What an optimal T2′ certificate looks like

Example 1: the molecule CH₅ClNP (SMILES CN(P)Cl), in 6-31G

The molecule CH₅ClNP (SMILES CN(P)Cl). Its nuclei are fixed at these points, in Å:
C 0.085 −1.688 0.041
N −0.37 −0.319 −0.019
P 0.019 0.63 −1.403
Cl 0.04 0.543 1.459
H5 −0.34 −2.159 0.927
H6 1.176 −1.783 0.07
H7 −0.292 −2.197 −0.847
H8 −0.679 −0.227 −2.261
H9 1.252 0.04 −1.764
We keep 26 electrons in 42 localized RHF/6-31G orbitals, and freeze 24 core electrons. Filled in Hartree–Fock: 1 = σ(C–N), 2 = σ(C–H5), 3 = σ(C–H6), 4 = σ(C–H7), 5 = sp(N), 6 = σ(N–P), 7 = σ(N–Cl), 8 = sp(P), 9 = σ(P–H8), 10 = σ(P–H9), 11 = s(Cl), 12 = p(Cl), 13 = p′(Cl). Empty: 14 = σ*(C–N), 15 = σ*(C–H5), 16 = σ*(C–H6), 17 = σ*(C–H7), 18 = σ*(N–P), 19 = σ*(N–Cl), 20 = σ*(P–H8), 21 = σ*(P–H9). Outer (empty, and beyond the valence shells): 22–25 = s, px, py, pz on C; 26–29 = s, px, py, pz on N; 30–33 = s, px, py, pz on P; 34–37 = s, px, py, pz on Cl; 38 = s on H5; 39 = s on H6; 40 = s on H7; 41 = s on H8; 42 = s on H9.

H is the Hamiltonian in these orbitals, defined by its integrals rounded to doubles, and E₀ is its lowest singlet energy, in this finite basis and not the continuum. Energies are in millihartree, measured from the Hartree–Fock energy, rounded to −895.23494 hartree. Hartree–Fock means the solution that our iterations reach, which need not be the lowest. Bounds are proved, rounding errors included, and other numbers are only computed. The bounds are rounded outwards, and the windows between them come from the printed numbers. A solve can stop short of its optimum, usually by under 0.1 millihartree, so two solves of the same program can differ slightly.

A lower bound L comes from a semidefinite program that writes H − L as a sum of squares, plus terms that vanish at this electron number and spin. The P, Q and G conditions supply the squares O†O in which O is a sum of terms a_p a_q (P), of terms a†_p a†_q (Q), or of terms a†_p a_q and a constant (G). The T2′ condition supplies (C + u)†(C + u) + (C + v)(C + v)†, whose three-body parts cancel. Here C is a sum of cubic terms a†_p a_q a_r, and u and v are sums of single annihilators. We use the doublet part of T2′, in which C has spin ½ and is a sum of terms E_pq a_r, where E_pq = a†_p↑ a_q↑ + a†_p↓ a_q↓. The dual program minimizes the energy over one- and two-electron density matrices that give the vanishing terms a zero mean and no allowed square a negative one. No real state need have these relaxed density matrices. A square's mean is a quadratic form in its coefficients, so each condition says that this form's matrix has no negative eigenvalue. To write it, we normal-order the terms with respect to Hartree–Fock, and count distinct products of spin-orbital operators as orthonormal.

An upper bound comes from a trial state, for which we try two or more choices of orbitals and starting point, suggested by a rough solve with T2′, and keep the most promising. Apart from the bound, we compute the state's second-order perturbation correction, from a random sample of its terms if there are too many to sum. After the rough solve, each solve starts near the trial state's density matrices or from an earlier solution, so a relaxed value that hardly affects the lower bound can stay too close to the trial state's.

A selected-CI trial state of about 1 million determinants in localized orbitals gives E₀ ≤ −339.6, and second-order perturbation theory would lower its energy by 12.9. P, Q and G give E₀ ≥ −484.9, so the window between the bounds is 145.3 wide. Adding T2′ gives E₀ ≥ −356.3, a window of 16.7.

Where the energy is. The pair energy of two occupied orbitals is the mean of the terms of H that move an electron from each into the empty orbitals.
pair (a selection) | in the trial state | relaxed, with P, Q and G | relaxed, with T2′ too
1,1: σ(C–N), σ(C–N) | −15.1 | −21.9 | −15.6
2,2: σ(C–H5), σ(C–H5) | −18.2 | −24.2 | −18.8
3,3: σ(C–H6), σ(C–H6) | −18.2 | −24.3 | −18.8
6,6: σ(N–P), σ(N–P) | −13.0 | −19.6 | −13.6
7,7: σ(N–Cl), σ(N–Cl) | −19.4 | −22.9 | −19.8
10,10: σ(P–H9), σ(P–H9) | −16.4 | −20.9 | −17.0

Where the slack is. The certificate isn't unique, since a conserved quantity such as N̂ times an annihilator can be moved between C and u and v. We move all of those out of C, which makes its coefficients traceless. A block's weight is the sum of its squared coefficients, its rank counts its orthogonal squares that weigh over 1 millihartree, and its slack is the mean of its squares in the trial state. The slacks add up to the window, apart from rounding. A spin multiplet of squares counts once in the rank, and in full in the weight. With T2′, the ranks can depend on how many squares our solver starts with, and need not be what the optimum requires. With P, Q and G alone:
block | rank | weight | slack
singlet P | 399 | 17000 | 11.87
triplet P | 289 | 33000 | 11.65
singlet Q | 48 | 3700 | 11.66
triplet Q | 8 | 1100 | 3.04
singlet G | 378 | 44000 | 83.14
triplet G | 223 | 20000 | 23.85
With T2′:
block | rank | weight | slack
singlet P | 135 | 7800 | 0.25
triplet P | 91 | 4800 | 0.02
singlet Q | 7 | 580 | 0.14
triplet Q | 0 | under 1 | 0.00
singlet G | 27 | 3000 | 2.13
triplet G | 19 | 410 | 0.01
T2′ | 43 | 55000 | 14.06

Dressed annihilators. The Hartree–Fock state is annihilated by a_s if s is empty and by a†_s if s is filled. So call a_s the leading term of s, in u if s is empty and in v if it is filled. Let Z be the Gram matrix of the T2′ squares' coefficients, shared equally between the two spins, and let W be its block on the leading terms. Column s of Z W⁻¹ defines a square τ_s with the coefficient 1 on the leading term of s and 0 on the other leading terms. With no repulsion, W could be f − μ on the empty orbitals and μ − f on the filled ones, for the Fock matrix f and a Fermi level μ. The table compares them, for the valence orbitals and one outer orbital of each type. It then gives, in thousandths, the trial state's mean of the leading term's square alone (n_s or 1 − n_s, for one spin), its mean of τ_s, and the mean of τ_s at the relaxed density matrices of P, Q and G, where a negative value is a violation. We start the solver with each W_ss near |f_ss − μ|. We stop it once the bound has settled, so a W_ss that hardly affects the bound can still be well off its optimal value.
orbital (a selection) | f_ss | W_ss | leading term alone | τ_s | τ_s, relaxed
1 σ(C–N) | −882 | 543 | 15.3 | 0.84 | −12.5
2 σ(C–H5) | −688 | 400 | 13.4 | 0.66 | −8.1
3 σ(C–H6) | −694 | 401 | 13.5 | 0.66 | −7.5
4 σ(C–H7) | −699 | 410 | 13.5 | 0.68 | −9.1
5 sp(N) | −521 | 186 | 13.0 | 1.50 | 4.9
6 σ(N–P) | −881 | 551 | 14.5 | 0.86 | −11.2
7 σ(N–Cl) | −744 | 458 | 24.5 | 0.97 | −10.9
8 sp(P) | −495 | 235 | 13.2 | 1.07 | −7.8
9 σ(P–H8) | −645 | 380 | 13.9 | 0.65 | −7.8
10 σ(P–H9) | −638 | 369 | 13.9 | 0.62 | −6.6
11 s(Cl) | −981 | 688 | 5.8 | 0.37 | −5.0
12 p(Cl) | −475 | 206 | 5.9 | 0.58 | −2.7
13 p′(Cl) | −471 | 199 | 5.8 | 0.49 | 0.9
14 σ*(C–N) | 563 | 403 | 14.0 | 0.79 | −9.6
15 σ*(C–H5) | 613 | 486 | 10.6 | 0.41 | −3.4
16 σ*(C–H6) | 607 | 484 | 11.2 | 0.47 | −4.6
17 σ*(C–H7) | 605 | 476 | 10.6 | 0.43 | −3.2
18 σ*(N–P) | 303 | 211 | 16.5 | 1.11 | −9.6
19 σ*(N–Cl) | 237 | 116 | 27.1 | 1.63 | −8.9
20 σ*(P–H8) | 391 | 318 | 14.2 | 0.65 | −7.1
21 σ*(P–H9) | 378 | 310 | 15.7 | 0.74 | −8.8
22 outer s(C) | 1350 | 1208 | 0.6 | 0.09 | −0.3
23 outer px(C) | 789 | 694 | 1.9 | 0.20 | −1.0
26 outer s(N) | 1600 | 1426 | 2.0 | 0.17 | −1.1
27 outer px(N) | 1055 | 908 | 6.6 | 0.29 | −2.2
30 outer s(P) | 627 | 559 | 1.9 | 0.21 | −0.6
31 outer px(P) | 434 | 389 | 1.4 | 0.21 | −0.5
34 outer s(Cl) | 669 | 585 | 3.3 | 0.24 | −1.4
35 outer px(Cl) | 654 | 582 | 4.6 | 0.23 | −1.4
38 outer s(H5) | 887 | 779 | 1.1 | 0.11 | −0.1

Off the diagonal:
orbitals (a selection) | f_st | W_st
7,11 (occupied) | −209 | 180
1,6 (occupied) | −191 | 164
6,7 (occupied) | −140 | 119
8,10 (occupied) | −117 | 107
15,38 (empty) | 401 | 340
16,39 (empty) | 397 | 338
20,41 (empty) | 325 | 275
21,42 (empty) | 318 | 268

Double excitations. If the state has the amplitude t on the excitation i↑ j↓ → a↑ b↓, then to first order τ_a needs the term −t E_bj a_i and τ_i the term t E_jb a_a, in order to vanish on it. First-order perturbation theory with the diagonal of f gives t = −(ai|bj)/Δ, where Δ = f_aa + f_bb − f_ii − f_jj. The trial state's counterpart is ⟨a†_a↑ a†_b↓ a_j↓ a_i↑⟩.
i,j → a,b (a selection) | (ai|bj) | Δ | first-order t | trial state | coefficient in τ_a | in τ_i
1,1 → 14,14: σ(C–N), σ(C–N) → σ*(C–N), σ*(C–N) | 165 | 2890 | −0.057 | −0.071 | 0.069 | −0.067
2,2 → 15,15: σ(C–H5), σ(C–H5) → σ*(C–H5), σ*(C–H5) | 159 | 2602 | −0.061 | −0.082 | 0.078 | −0.066
3,3 → 16,16: σ(C–H6), σ(C–H6) → σ*(C–H6), σ*(C–H6) | 157 | 2602 | −0.060 | −0.082 | 0.075 | −0.068
4,4 → 17,17: σ(C–H7), σ(C–H7) → σ*(C–H7), σ*(C–H7) | 158 | 2608 | −0.061 | −0.082 | 0.078 | −0.064
5,5 → 19,19: sp(N), sp(N) → σ*(N–Cl), σ*(N–Cl) | 32 | 1516 | −0.021 | −0.028 | 0.039 | −0.043
5,5 → 27,27: sp(N), sp(N) → outer px(N), outer px(N) | 106 | 3152 | −0.034 | −0.040 | 0.040 | −0.020
6,6 → 18,18: σ(N–P), σ(N–P) → σ*(N–P), σ*(N–P) | 122 | 2368 | −0.052 | −0.065 | 0.062 | −0.063
6,7 → 18,19: σ(N–P), σ(N–Cl) → σ*(N–P), σ*(N–Cl) | 63 | 2165 | −0.029 | −0.028 | 0.027 | −0.028
7,7 → 19,19: σ(N–Cl), σ(N–Cl) → σ*(N–Cl), σ*(N–Cl) | 159 | 1962 | −0.081 | −0.110 | 0.106 | −0.109
8,8 → 18,18: sp(P), sp(P) → σ*(N–P), σ*(N–P) | 48 | 1596 | −0.030 | −0.046 | 0.039 | −0.059
8,8 → 20,20: sp(P), sp(P) → σ*(P–H8), σ*(P–H8) | 38 | 1772 | −0.021 | −0.030 | 0.032 | −0.037
8,8 → 21,21: sp(P), sp(P) → σ*(P–H9), σ*(P–H9) | 37 | 1746 | −0.021 | −0.030 | 0.031 | −0.037
8,8 → 32,32: sp(P), sp(P) → outer py(P), outer py(P) | 42 | 1980 | −0.021 | −0.028 | 0.028 | −0.018
9,9 → 20,20: σ(P–H8), σ(P–H8) → σ*(P–H8), σ*(P–H8) | 133 | 2072 | −0.064 | −0.092 | 0.082 | −0.085
11,11 → 19,19: s(Cl), s(Cl) → σ*(N–Cl), σ*(N–Cl) | 53 | 2436 | −0.022 | −0.027 | 0.017 | −0.035
12,12 → 36,36: p(Cl), p(Cl) → outer py(Cl), outer py(Cl) | 54 | 2320 | −0.023 | −0.027 | 0.029 | −0.021
13,13 → 35,35: p′(Cl), p′(Cl) → outer px(Cl), outer px(Cl) | 68 | 2250 | −0.030 | −0.036 | 0.037 | −0.027

Other terms. These are the largest coefficients of E_pq a_r in some of the τ_s. Before each we give the integral (sr|pq), to which its product with a†_s contributes.

τ_6, led by σ(N–P):
p,q,r | (sr|pq) | coefficient
8,8,18: sp(P), sp(P), σ*(N–P) | −61 | 0.12
20,20,18: σ*(P–H8), σ*(P–H8), σ*(N–P) | −39 | 0.09
33,33,18: outer pz(P), outer pz(P), σ*(N–P) | −33 | 0.09
10,10,18: σ(P–H9), σ(P–H9), σ*(N–P) | −43 | 0.09
9,9,18: σ(P–H8), σ(P–H8), σ*(N–P) | −40 | 0.09
21,21,18: σ*(P–H9), σ*(P–H9), σ*(N–P) | −36 | 0.09
32,32,18: outer py(P), outer py(P), σ*(N–P) | −32 | 0.09
30,30,18: outer s(P), outer s(P), σ*(N–P) | −27 | 0.09

τ_7, led by σ(N–Cl):
p,q,r | (sr|pq) | coefficient
11,11,19: s(Cl), s(Cl), σ*(N–Cl) | −119 | 0.19
13,13,19: p′(Cl), p′(Cl), σ*(N–Cl) | −96 | 0.18
37,37,19: outer pz(Cl), outer pz(Cl), σ*(N–Cl) | −71 | 0.18
12,12,19: p(Cl), p(Cl), σ*(N–Cl) | −95 | 0.17
36,36,19: outer py(Cl), outer py(Cl), σ*(N–Cl) | −69 | 0.17
35,35,19: outer px(Cl), outer px(Cl), σ*(N–Cl) | −66 | 0.16
34,34,19: outer s(Cl), outer s(Cl), σ*(N–Cl) | −61 | 0.16
5,5,19: sp(N), sp(N), σ*(N–Cl) | 165 | −0.12

τ_18, led by σ*(N–P):
p,q,r | (sr|pq) | coefficient
8,8,18: sp(P), sp(P), σ*(N–P) | 377 | 0.15
20,20,18: σ*(P–H8), σ*(P–H8), σ*(N–P) | 341 | 0.10
10,10,18: σ(P–H9), σ(P–H9), σ*(N–P) | 330 | 0.10
9,9,18: σ(P–H8), σ(P–H8), σ*(N–P) | 334 | 0.10
21,21,18: σ*(P–H9), σ*(P–H9), σ*(N–P) | 343 | 0.10
8,8,6: sp(P), sp(P), σ(N–P) | −61 | −0.10
30,30,18: outer s(P), outer s(P), σ*(N–P) | 292 | 0.10
32,32,18: outer py(P), outer py(P), σ*(N–P) | 280 | 0.09

τ_21, led by σ*(P–H9):
p,q,r | (sr|pq) | coefficient
10,10,21: σ(P–H9), σ(P–H9), σ*(P–H9) | 512 | 0.17
42,42,21: outer s(H9), outer s(H9), σ*(P–H9) | 446 | 0.13
21,21,21: σ*(P–H9), σ*(P–H9), σ*(P–H9) | 490 | 0.10
42,42,10: outer s(H9), outer s(H9), σ(P–H9) | −146 | −0.10
42,21,21: outer s(H9), σ*(P–H9), σ*(P–H9) | 102 | 0.09
21,10,10: σ*(P–H9), σ(P–H9), σ(P–H9) | 131 | 0.08
10,10,5: σ(P–H9), σ(P–H9), sp(N) | −30 | −0.08
10,10,10: σ(P–H9), σ(P–H9), σ(P–H9) | −72 | −0.08

How the squares rebuild H. The term a†_s↑ a†_p↓ a_q↓ a_r↑ has the coefficient (sr|pq) in H. The T2′ squares supply it through products of a cubic term with a single operator from u or v, which can carry any of the four indices, and through products of two cubic terms. Up to rounding, the parts in each row add up to the integral.
integral (a selection) | value | single s | single r | single p | single q | two cubic terms | P | Q and G
(1,14|1,14) | 165 | 34 | 31 | 34 | 31 | 2 | 3 | 31
(7,11|19,11) | −43 | 2 | −19 | −1 | −19 | −3 | 0 | −4
(7,19|7,19) | 159 | 45 | 13 | 45 | 13 | 12 | 1 | 30
(9,41|20,41) | −76 | −12 | −27 | −1 | −24 | 3 | −14 | −1
(10,42|21,42) | −76 | −13 | −28 | −1 | −23 | 3 | −15 | −1
(11,12|11,12) | 111 | 27 | 10 | 27 | 10 | 0 | 0 | 37
(11,12|11,36) | −33 | −8 | −1 | −9 | −14 | 1 | 0 | −2
(11,12|34,36) | 58 | 31 | 10 | 4 | 7 | 7 | 0 | 0
(11,13|11,13) | 112 | 29 | 10 | 29 | 10 | 0 | 0 | 32
(11,13|34,35) | 67 | 36 | 11 | 4 | 7 | 8 | 0 | 0
(20,41|20,41) | 85 | 0 | 8 | 0 | 8 | −1 | 68 | 0
(21,42|21,42) | 84 | 0 | 10 | 0 | 10 | 0 | 65 | 0

Example 2: the molecule CH₄ClN (SMILES CNCl), in 6-31G

The definitions and methods carry over from above, with every symbol now referring to this example.

The molecule CH₄ClN (SMILES CNCl). Its nuclei are fixed at these points, in Å:
C 0.025 0.319 −1.546
N −0.153 −0.637 −0.475
Cl 0.011 0.131 1.095
H4 0.998 0.823 −1.539
H5 −0.088 −0.227 −2.482
H6 −0.763 1.067 −1.476
H7 0.584 −1.338 −0.509
We keep 20 electrons in 32 localized RHF/6-31G orbitals, and freeze 14 core electrons. Filled in Hartree–Fock: 1 = σ(C–N), 2 = σ(C–H4), 3 = σ(C–H5), 4 = σ(C–H6), 5 = sp(N), 6 = σ(N–Cl), 7 = σ(N–H7), 8 = s(Cl), 9 = p(Cl), 10 = p′(Cl). Empty: 11 = σ*(C–N), 12 = σ*(C–H4), 13 = σ*(C–H5), 14 = σ*(C–H6), 15 = σ*(N–Cl), 16 = σ*(N–H7). Outer (empty, and beyond the valence shells): 17–20 = s, px, py, pz on C; 21–24 = s, px, py, pz on N; 25–28 = s, px, py, pz on Cl; 29 = s on H4; 30 = s on H5; 31 = s on H6; 32 = s on H7.

Energies are in millihartree, measured from the Hartree–Fock energy, rounded to −554.00359 hartree.

A selected-CI trial state of about 500,000 determinants in localized orbitals gives E₀ ≤ −274.5, and second-order perturbation theory would lower its energy by 6.4. P, Q and G give E₀ ≥ −369.4, so the window between the bounds is 94.9 wide. Adding T2′ gives E₀ ≥ −283.1, a window of 8.6.

Where the energy is.
pair (a selection) | in the trial state | relaxed, with P, Q and G | relaxed, with T2′ too
1,1: σ(C–N), σ(C–N) | −15.7 | −21.9 | −16.1
1,5: σ(C–N), sp(N) | −10.2 | −13.7 | −10.8
2,2: σ(C–H4), σ(C–H4) | −18.4 | −24.1 | −18.8
4,4: σ(C–H6), σ(C–H6) | −18.4 | −23.9 | −18.8
5,5: sp(N), sp(N) | −11.3 | −16.4 | −11.8
6,6: σ(N–Cl), σ(N–Cl) | −20.0 | −23.0 | −20.2
7,7: σ(N–H7), σ(N–H7) | −18.7 | −25.0 | −19.1

Where the slack is. With P, Q and G alone:
block | rank | weight | slack
singlet P | 239 | 14000 | 8.04
triplet P | 176 | 28000 | 8.79
singlet Q | 32 | 2900 | 7.16
triplet Q | 5 | 760 | 1.72
singlet G | 230 | 35000 | 52.88
triplet G | 136 | 16000 | 16.25
With T2′:
block | rank | weight | slack
singlet P | 94 | 6600 | 0.13
triplet P | 63 | 4300 | 0.01
singlet Q | 5 | 400 | 0.07
triplet Q | 0 | under 1 | 0.00
singlet G | 20 | 2300 | 1.11
triplet G | 15 | 350 | 0.01
T2′ | 34 | 43000 | 7.21

Dressed annihilators.
orbital (a selection) | f_ss | W_ss | leading term alone | τ_s | τ_s, relaxed
1 σ(C–N) | −887 | 557 | 15.5 | 0.54 | −10.7
2 σ(C–H4) | −691 | 411 | 13.8 | 0.45 | −6.6
3 σ(C–H5) | −695 | 420 | 13.8 | 0.47 | −8.2
4 σ(C–H6) | −685 | 407 | 13.7 | 0.44 | −7.3
5 sp(N) | −531 | 207 | 12.5 | 0.81 | 3.7
6 σ(N–Cl) | −742 | 472 | 24.9 | 0.61 | −8.7
7 σ(N–H7) | −877 | 568 | 13.6 | 0.41 | −6.9
8 s(Cl) | −973 | 700 | 6.0 | 0.25 | −4.5
9 p(Cl) | −469 | 218 | 6.0 | 0.34 | −1.7
10 p′(Cl) | −466 | 212 | 5.9 | 0.32 | 1.0
11 σ*(C–N) | 555 | 377 | 14.6 | 0.50 | −8.8
12 σ*(C–H4) | 609 | 465 | 11.4 | 0.31 | −4.3
13 σ*(C–H5) | 608 | 458 | 10.7 | 0.27 | −3.0
14 σ*(C–H6) | 614 | 466 | 10.8 | 0.26 | −3.2
15 σ*(N–Cl) | 243 | 103 | 27.7 | 0.96 | −8.8
16 σ*(N–H7) | 551 | 398 | 12.0 | 0.31 | −3.6
17 outer s(C) | 1342 | 1188 | 0.7 | 0.06 | −0.2
18 outer px(C) | 794 | 682 | 2.1 | 0.14 | −0.9
21 outer s(N) | 1577 | 1393 | 2.2 | 0.10 | −0.7
22 outer px(N) | 1061 | 910 | 5.8 | 0.17 | −1.7
25 outer s(Cl) | 632 | 536 | 3.5 | 0.16 | −1.2
26 outer px(Cl) | 654 | 570 | 4.9 | 0.17 | −1.2
29 outer s(H4) | 875 | 755 | 1.3 | 0.09 | −0.1

Off the diagonal:
orbitals (a selection) | f_st | W_st
6,8 (occupied) | −213 | 184
1,7 (occupied) | −187 | 164
6,7 (occupied) | −128 | 111
1,6 (occupied) | −118 | 102
13,30 (empty) | 402 | 339
12,29 (empty) | 396 | 337
16,32 (empty) | 395 | 333
11,20 (empty) | −154 | −118

Double excitations.
i,j → a,b (a selection) | (ai|bj) | Δ | first-order t | trial state | coefficient in τ_a | in τ_i
1,1 → 11,11: σ(C–N), σ(C–N) → σ*(C–N), σ*(C–N) | 166 | 2884 | −0.058 | −0.074 | 0.072 | −0.070
1,6 → 11,15: σ(C–N), σ(N–Cl) → σ*(C–N), σ*(N–Cl) | −62 | 2427 | 0.026 | 0.025 | −0.025 | 0.025
2,2 → 12,12: σ(C–H4), σ(C–H4) → σ*(C–H4), σ*(C–H4) | 157 | 2600 | −0.060 | −0.083 | 0.076 | −0.070
2,2 → 29,29: σ(C–H4), σ(C–H4) → outer s(H4), outer s(H4) | 76 | 3132 | −0.024 | −0.026 | 0.025 | −0.020
3,3 → 30,30: σ(C–H5), σ(C–H5) → outer s(H5), outer s(H5) | 73 | 3130 | −0.023 | −0.025 | 0.023 | −0.019
4,4 → 14,14: σ(C–H6), σ(C–H6) → σ*(C–H6), σ*(C–H6) | 158 | 2598 | −0.061 | −0.083 | 0.078 | −0.067
4,4 → 31,31: σ(C–H6), σ(C–H6) → outer s(H6), outer s(H6) | 73 | 3150 | −0.023 | −0.025 | 0.023 | −0.019
5,5 → 15,15: sp(N), sp(N) → σ*(N–Cl), σ*(N–Cl) | 37 | 1548 | −0.024 | −0.033 | 0.041 | −0.052
5,5 → 22,22: sp(N), sp(N) → outer px(N), outer px(N) | 91 | 3184 | −0.029 | −0.035 | 0.036 | −0.022
6,6 → 15,15: σ(N–Cl), σ(N–Cl) → σ*(N–Cl), σ*(N–Cl) | 159 | 1970 | −0.081 | −0.113 | 0.108 | −0.112
6,7 → 15,16: σ(N–Cl), σ(N–H7) → σ*(N–Cl), σ*(N–H7) | 62 | 2413 | −0.026 | −0.025 | 0.025 | −0.027
6,8 → 15,15: σ(N–Cl), s(Cl) → σ*(N–Cl), σ*(N–Cl) | −16 | 2201 | 0.007 | 0.027 | −0.024 | 0.027
7,7 → 16,16: σ(N–H7), σ(N–H7) → σ*(N–H7), σ*(N–H7) | 171 | 2856 | −0.060 | −0.079 | 0.070 | −0.070
8,8 → 15,15: s(Cl), s(Cl) → σ*(N–Cl), σ*(N–Cl) | 52 | 2432 | −0.021 | −0.026 | 0.018 | −0.034
9,9 → 27,27: p(Cl), p(Cl) → outer py(Cl), outer py(Cl) | 52 | 2240 | −0.023 | −0.027 | 0.029 | −0.021
10,10 → 26,26: p′(Cl), p′(Cl) → outer px(Cl), outer px(Cl) | 60 | 2240 | −0.027 | −0.032 | 0.033 | −0.024

Other terms.

τ_2, led by σ(C–H4):
p,q,r | (sr|pq) | coefficient
29,29,2: outer s(H4), outer s(H4), σ(C–H4) | 495 | −0.22
12,12,2: σ*(C–H4), σ*(C–H4), σ(C–H4) | 631 | −0.17
29,12,29: outer s(H4), σ*(C–H4), outer s(H4) | −74 | 0.16
29,29,12: outer s(H4), outer s(H4), σ*(C–H4) | −114 | 0.16
2,2,2: σ(C–H4), σ(C–H4), σ(C–H4) | 686 | −0.13
29,12,12: outer s(H4), σ*(C–H4), σ*(C–H4) | −33 | 0.10
12,29,2: σ*(C–H4), outer s(H4), σ(C–H4) | 125 | −0.10
12,2,12: σ*(C–H4), σ(C–H4), σ*(C–H4) | 157 | −0.08

τ_6, led by σ(N–Cl):
p,q,r | (sr|pq) | coefficient
8,8,15: s(Cl), s(Cl), σ*(N–Cl) | −120 | 0.20
28,28,15: outer pz(Cl), outer pz(Cl), σ*(N–Cl) | −72 | 0.19
10,10,15: p′(Cl), p′(Cl), σ*(N–Cl) | −97 | 0.19
9,9,15: p(Cl), p(Cl), σ*(N–Cl) | −96 | 0.18
27,27,15: outer py(Cl), outer py(Cl), σ*(N–Cl) | −67 | 0.17
26,26,15: outer px(Cl), outer px(Cl), σ*(N–Cl) | −66 | 0.17
25,25,15: outer s(Cl), outer s(Cl), σ*(N–Cl) | −61 | 0.17
5,5,15: sp(N), sp(N), σ*(N–Cl) | 167 | −0.14

How the squares rebuild H.
integral (a selection) | value | single s | single r | single p | single q | two cubic terms | P | Q and G
(1,11|1,11) | 166 | 36 | 30 | 36 | 30 | 4 | 2 | 28
(2,29|12,29) | −74 | −14 | −22 | 1 | −25 | 4 | −16 | −1
(4,31|14,31) | −73 | −14 | −21 | 1 | −25 | 3 | −16 | −1
(5,6|5,15) | 29 | 9 | −1 | 9 | 5 | 5 | 0 | 1
(6,8|15,8) | −43 | 2 | −19 | −1 | −19 | −3 | 0 | −3
(7,16|7,16) | 171 | 36 | 34 | 36 | 34 | −6 | 13 | 24
(8,9|8,9) | 110 | 28 | 11 | 28 | 11 | 0 | 0 | 32
(8,9|25,27) | −56 | −30 | −10 | −3 | −6 | −7 | 0 | 0
(8,10|8,10) | 111 | 29 | 11 | 29 | 11 | 0 | 0 | 31
(8,10|25,26) | 62 | 33 | 11 | 4 | 6 | 7 | 0 | 0
(14,31|14,31) | 84 | −4 | −14 | −4 | −14 | −6 | 126 | 0
(16,32|16,32) | 93 | −4 | −9 | −4 | −9 | −7 | 123 | 1

Example 3: diaziridine with its N3–H7 bond stretched to 1.35 Å, in 6-31G

The definitions and methods carry over from above, with every symbol now referring to this example.

Diaziridine (CH₄N₂, SMILES C1NN1, with its heavy atoms numbered from the left), with its N3–H7 bond stretched from 1.02 to 1.35 Å. Its nuclei are fixed at these points, in Å:
C 0.002 −0.068 0.793
N2 −0.192 0.74 −0.365
N3 0.224 −0.641 −0.494
H4 −0.898 −0.317 1.348
H5 0.887 0.068 1.406
H6 0.603 1.346 −0.568
H7 −0.821 −1.375 −0.933
We keep 18 electrons in 32 delocalized RHF/6-31G orbitals, and freeze 6 core electrons. They are named by their main parts. Filled in Hartree–Fock: 1 = σ(C–N2) + σ(C–N3) + σ(N2–N3) + σ(N2–H6) + sp(N3), 2 = σ(C–N2) − σ(C–N3) + sp(N2) + σ(N2–H6) − sp(N3) − σ(N3–H7), 3 = σ(C–N2) + σ(C–H4) + σ(C–H5) − σ(N2–N3) − sp(N3) − σ(N3–H7), 4 = σ(C–N2) + σ(C–H4) − σ(C–H5) + sp(N2) − σ(N2–H6) − sp(N3), 5 = σ(C–N2) + σ(C–N3) − σ(C–H4) − sp(N2) − σ(N2–H6) − sp(N3) − σ(N3–H7), 6 = σ(C–N3) − σ(C–H5) − sp(N2) − σ(N2–N3) + σ(N2–H6), 7 = σ(C–N2) − σ(C–H4) − σ(N2–N3) + σ(N3–H7), 8 = σ(C–N2) − σ(C–N3) + σ(C–H4) − σ(C–H5) − sp(N2) + sp(N3), 9 = sp(N2) − σ(N2–N3) + sp(N3) − σ(N3–H7). Empty: 10 = σ*(N3–H7), 11 = σ*(C–N2) − σ*(C–N3) + σ*(N2–N3), 12 = σ*(C–N2) − σ*(C–N3) − σ*(N2–N3) − σ*(N2–H6), 13 = σ*(C–N3) − σ*(C–H5) + σ*(N2–N3) − σ*(N2–H6), 14 = σ*(C–N2) + σ*(C–N3) + σ*(C–H4) + σ*(C–H5) − σ*(N2–H6), 15 = σ*(C–N2) + σ*(C–N3) − σ*(C–H4), 16 = σ*(C–N2) + σ*(C–H4) − σ*(C–H5) + σ*(N2–H6). Outer (empty, and beyond the valence shells): 17–20 = s, px, py, pz on C; 21–24 = s, px, py, pz on N2; 25–28 = s, px, py, pz on N3; 29 = s on H4; 30 = s on H5; 31 = s on H6; 32 = s on H7.

Energies are in millihartree, measured from the Hartree–Fock energy, rounded to −148.85148 hartree.

A selected-CI trial state of about 500,000 determinants in localized orbitals gives E₀ ≤ −349.9, and second-order perturbation theory would lower its energy by 11.3. P, Q and G give E₀ ≥ −475.1, so the window between the bounds is 125.2 wide. Adding T2′ gives E₀ ≥ −364.1, a window of 14.2.

Where the energy is.
pair (a selection) | in the trial state | relaxed, with P, Q and G | relaxed, with T2′ too
2,7 | −7.9 | −12.3 | −8.4
3,6 | −7.8 | −12.4 | −8.4
5,7 | −14.2 | −18.6 | −15.0
5,8 | −9.6 | −13.3 | −10.4
6,6 | −9.2 | −12.2 | −9.8
6,7 | −11.0 | −14.5 | −11.8
6,8 | −10.7 | −13.7 | −11.6
7,7 | −11.7 | −14.7 | −12.3
7,8 | −10.1 | −12.9 | −11.0
7,9 | −14.5 | −18.4 | −15.7
9,9 | −10.1 | −13.1 | −11.0

Where the slack is. With P, Q and G alone:
block | rank | weight | slack
singlet P | 264 | 17000 | 10.80
triplet P | 197 | 32000 | 10.10
singlet Q | 29 | 2200 | 8.93
triplet Q | 4 | 680 | 2.16
singlet G | 221 | 38000 | 72.22
triplet G | 126 | 17000 | 20.90
With T2′:
block | rank | weight | slack
singlet P | 107 | 8000 | 0.24
triplet P | 80 | 5800 | 0.02
singlet Q | 3 | 290 | 0.09
triplet Q | 0 | under 1 | 0.00
singlet G | 18 | 2900 | 2.07
triplet G | 10 | 190 | 0.00
T2′ | 35 | 46000 | 11.70

Dressed annihilators.
orbital (a selection) | f_ss | W_ss | leading term alone | τ_s | τ_s, relaxed
1 | −1392 | 1022 | 8.7 | 0.35 | −6.7
2 | −967 | 652 | 12.2 | 0.53 | −9.8
3 | −881 | 587 | 12.3 | 0.56 | −9.0
4 | −707 | 426 | 13.4 | 0.67 | −10.4
5 | −658 | 398 | 19.5 | 0.78 | −13.3
6 | −529 | 276 | 21.4 | 0.99 | −10.5
7 | −503 | 262 | 27.9 | 1.05 | −12.1
8 | −443 | 178 | 19.5 | 1.19 | −4.9
9 | −390 | 127 | 25.0 | 1.47 | 7.1
10 | 275 | 128 | 31.7 | 1.20 | −7.0
11 | 383 | 207 | 27.3 | 1.09 | −15.2
12 | 474 | 277 | 17.9 | 0.75 | −8.7
13 | 539 | 361 | 13.2 | 0.55 | −5.7
14 | 562 | 394 | 12.3 | 0.42 | −6.1
15 | 676 | 470 | 12.4 | 0.52 | −6.5
16 | 720 | 517 | 11.6 | 0.46 | −5.2
17 | 1207 | 1049 | 1.0 | 0.13 | −0.6
18 | 928 | 788 | 1.7 | 0.19 | −1.1
21 | 1636 | 1423 | 2.5 | 0.14 | −0.6
22 | 1099 | 917 | 4.8 | 0.23 | −1.1
29 | 855 | 712 | 1.1 | 0.10 | 0.1

Off the diagonal:
orbitals (a selection) | f_st | W_st
14,29 (empty) | 264 | 224
15,29 (empty) | −259 | −218
16,30 (empty) | −258 | −215
13,31 (empty) | −257 | −217

Double excitations.
i,j → a,b (a selection) | (ai|bj) | Δ | first-order t | trial state | coefficient in τ_a | in τ_i
1,1 → 12,12 | 72 | 3732 | −0.019 | −0.022 | 0.018 | −0.022
2,7 → 10,10 | −26 | 2020 | 0.013 | 0.019 | −0.013 | 0.015
2,9 → 10,10 | 23 | 1907 | −0.012 | −0.020 | 0.015 | −0.014
3,3 → 14,14 | 58 | 2886 | −0.020 | −0.025 | 0.020 | −0.022
4,4 → 13,13 | 50 | 2492 | −0.020 | −0.023 | 0.023 | −0.023
4,4 → 16,16 | 59 | 2854 | −0.021 | −0.025 | 0.024 | −0.021
4,6 → 13,16 | 46 | 2495 | −0.018 | −0.023 | 0.024 | −0.021
4,6 → 16,13 | 38 | 2495 | −0.015 | −0.019 | 0.019 | −0.016
5,5 → 10,10 | 44 | 1866 | −0.024 | −0.030 | 0.025 | −0.028
5,5 → 15,15 | 66 | 2668 | −0.025 | −0.028 | 0.030 | −0.026
5,9 → 10,10 | 38 | 1598 | −0.024 | −0.038 | 0.036 | −0.031
6,6 → 11,11 | 63 | 1824 | −0.035 | −0.039 | 0.041 | −0.042
6,6 → 13,13 | 39 | 2136 | −0.018 | −0.023 | 0.024 | −0.021
6,6 → 16,16 | 51 | 2498 | −0.020 | −0.024 | 0.025 | −0.020
6,7 → 11,11 | 32 | 1798 | −0.018 | −0.021 | 0.022 | −0.021
6,7 → 11,12 | −35 | 1889 | 0.019 | 0.021 | −0.022 | 0.022
7,5 → 10,10 | −40 | 1711 | 0.023 | 0.033 | −0.029 | 0.031
7,7 → 10,10 | 48 | 1556 | −0.031 | −0.043 | 0.043 | −0.042
7,7 → 11,11 | 72 | 1772 | −0.041 | −0.046 | 0.050 | −0.050
7,9 → 10,10 | −42 | 1443 | 0.029 | 0.046 | −0.048 | 0.042
8,8 → 11,11 | 58 | 1652 | −0.035 | −0.043 | 0.049 | −0.052
9,9 → 10,10 | 52 | 1330 | −0.039 | −0.062 | 0.067 | −0.067
9,9 → 12,12 | 28 | 1728 | −0.016 | −0.020 | 0.024 | −0.026

Other terms.

τ_8:
p,q,r | (sr|pq) | coefficient
19,19,11 | 57 | −0.10
26,26,9 | 77 | −0.09
22,22,9 | −74 | 0.08
20,20,11 | 44 | −0.07
24,24,9 | −68 | 0.07
30,30,4 | 57 | −0.07
8,9,9 | 80 | −0.07
25,25,9 | 64 | −0.07

τ_9:
p,q,r | (sr|pq) | coefficient
32,32,10 | 85 | −0.21
32,10,32 | 40 | −0.14
10,10,10 | 23 | −0.13
26,26,8 | 77 | −0.10
32,10,10 | 30 | −0.09
22,22,8 | −74 | 0.09
31,31,13 | −43 | 0.08
24,24,8 | −68 | 0.08

τ_12:
p,q,r | (sr|pq) | coefficient
27,27,7 | −57 | −0.05
10,10,9 | −26 | −0.05
32,32,9 | −24 | −0.05
25,25,7 | −47 | −0.05
26,26,7 | −52 | −0.04
1,2,5 | −44 | −0.04
22,22,9 | 43 | 0.04
1,2,9 | 29 | 0.04

How the squares rebuild H.
integral (a selection) | value | single s | single r | single p | single q | two cubic terms | P | Q and G
(1,2|1,2) | 103 | 16 | 5 | 16 | 5 | 20 | 0 | 41
(1,2|7,11) | −67 | −15 | 0 | −15 | −12 | −14 | 0 | −12
(1,12|1,12) | 72 | 23 | 6 | 23 | 6 | 0 | 1 | 13
(4,6|13,16) | 75 | 18 | 9 | 7 | 12 | 25 | 0 | 4
(7,11|7,11) | 72 | 13 | 10 | 13 | 10 | 8 | 2 | 15
(8,9|8,9) | 80 | 13 | 8 | 13 | 8 | 19 | 0 | 18
(10,32|10,32) | 89 | 0 | 11 | 0 | 11 | −8 | 75 | 0
(13,16|13,16) | 130 | 8 | 12 | 8 | 12 | 46 | 37 | 8